Hydrogen in a spherical cavity: hypervirial bounds

In atomic units, H = −½∇² − 1/r acts in the 3D continuum region r < 6, with ψ = 0 at r = 6. Use moments of the density to locate E, the second level with ℓ = 2, and its force on the wall at r = R = 6, meaning −∂E/∂R at fixed potential. Levels are counted within that sector.

Bounds, including intermediate ones, are rounded outwards (lower ones down, upper ones up). Gaps come from the printed numbers.

With r = 6x and e = 72E, u = r × (radial function) obeys −u″ + Qu = eu, where Q = 6/x² − 12/x. Let ∫u² dx = 1 and w = u′(1)². For g(0) = 0, the commutator with g∂ + ∂g gives ⟨Dg⟩ = g(1)w, where Dg = ½g‴ + 2(e − Q)g′ − Q′g. So
  g = x: w = 2e + 12⟨1/x⟩
  g = x²: w = 4e⟨x⟩ − 12⟨1/x⟩ + 36
  g = x³: w = 6e⟨x²⟩ − 21 + 60⟨x⟩
  g = x⁴: w = 8e⟨x³⟩ − 24⟨x⟩ + 84⟨x²⟩
  g = x⁵: w = 10e⟨x⁴⟩ − 18⟨x²⟩ + 108⟨x³⟩
  g = x⁶: w = 12e⟨x⁵⟩ + 132⟨x⁴⟩
  g = x⁷: w = 14e⟨x⁶⟩ + 33⟨x⁴⟩ + 156⟨x⁵⟩
  g = x⁸: w = 16e⟨x⁷⟩ + 84⟨x⁵⟩ + 180⟨x⁶⟩
If Dg > 0 inside and g(1) ≤ 0, the two sides have opposite signs, so no level has that e. Dg is linear in e, so checking two energies excludes all between. The windows below are placed knowing the levels, from local-energy bounds.

g = x − 18x² + 174x³ − 873x⁴ + 2170x⁵ − 2747x⁶ + 1707x⁷ − 414x⁸ has g(1) = 0 and
  x·Dg = e(2x − 72x² + 1044x³ − 6984x⁴ + 21700x⁵ − 32964x⁶ + 23898x⁷ − 6624x⁸) + 228 − 4302x + 31392x² − 112392x³ + 234360x⁴ − 306273x⁵ + 231516x⁶ − 74520x⁷.
At e = 24 that is 228 − 4254x + 29664x² − 87336x³ + 66744x⁴ + 214527x⁵ − 559620x⁶ + 499032x⁷ − 158976x⁸, which stays above 1.8 on 0 < x < 1, coming closest near x = 0.74.
At e = 33 that is 228 − 4236x + 29016x² − 77940x³ + 3888x⁴ + 409827x⁵ − 856296x⁶ + 714114x⁷ − 218592x⁸, which stays above 2.7 on 0 < x < 1, coming closest near x = 0.81.
This excludes 24 ≤ e ≤ 33.

g = 4x − 69x² + 537x³ − 2305x⁴ + 5720x⁵ − 8354x⁶ + 7072x⁷ − 3209x⁸ + 604x⁹ has g(1) = 0 and
  x·Dg = e(8x − 276x² + 3222x³ − 18440x⁴ + 57200x⁵ − 100248x⁶ + 99008x⁷ − 51344x⁸ + 10872x⁹) + 876 − 13761x + 87540x² − 296580x³ + 617760x⁴ − 869352x⁵ + 833676x⁶ − 483396x⁷ + 123216x⁸.
At e = 38 that is 876 − 13457x + 77052x² − 174144x³ − 82960x⁴ + 1304248x⁵ − 2975748x⁶ + 3278908x⁷ − 1827856x⁸ + 413136x⁹, which stays above 1 on 0 < x < 1, coming closest near x = 0.44.
At e = 41 that is 876 − 13433x + 76224x² − 164478x³ − 138280x⁴ + 1475848x⁵ − 3276492x⁶ + 3575932x⁷ − 1981888x⁸ + 445752x⁹, which stays above 0.83 on 0 < x < 1, coming closest near x = 0.42.
This excludes 38 ≤ e ≤ 41.

Local-energy bounds show that the second level is the only one between e = 41 and 91, with the next Δ ≈ 65.8 higher. For each degree of g, linear programs extend chains of excluded windows inwards from those two values until the steps become small, each aimed part of the way to the known level and checked exactly. On what is left, any g with g(1) = 1 puts w between the extremes of Dg.
degree | new windows | e ≥ | e ≤ | gap/Δ | w ≥ | w ≤ | seconds
4 | 0 | 41 | 91 | 0.76 | – | – | 0.05
6 | 0 | 41 | 91 | 0.76 | – | – | 0.07
8 | 0 | 41 | 91 | 0.76 | – | – | 0.09
10 | 5 | 52 | 91 | 0.59 | – | – | 0.2
12 | 12 | 56.5 | 60.0 | 0.053 | 138.6 | 145.5 | 0.6
14 | 11 | 57.58 | 57.95 | 0.0056 | 140.67 | 141.42 | 0.7
16 | 11 | 57.732 | 57.760 | 4.3e-4 | 140.981 | 141.037 | 0.8
The best of these give 0.80183 ≤ E ≤ 0.80223, and the force w/(2R³) = w/432 lies between 0.32634 and 0.32648.

The eigenfunction has e ≈ 57.7, ⟨1/x⟩ ≈ 2.126, ⟨x⟩ ≈ 0.5651 and ⟨x²⟩ ≈ 0.3697 (uncertified), so the first relation reads w ≈ 115.4 + 25.5 ≈ 141.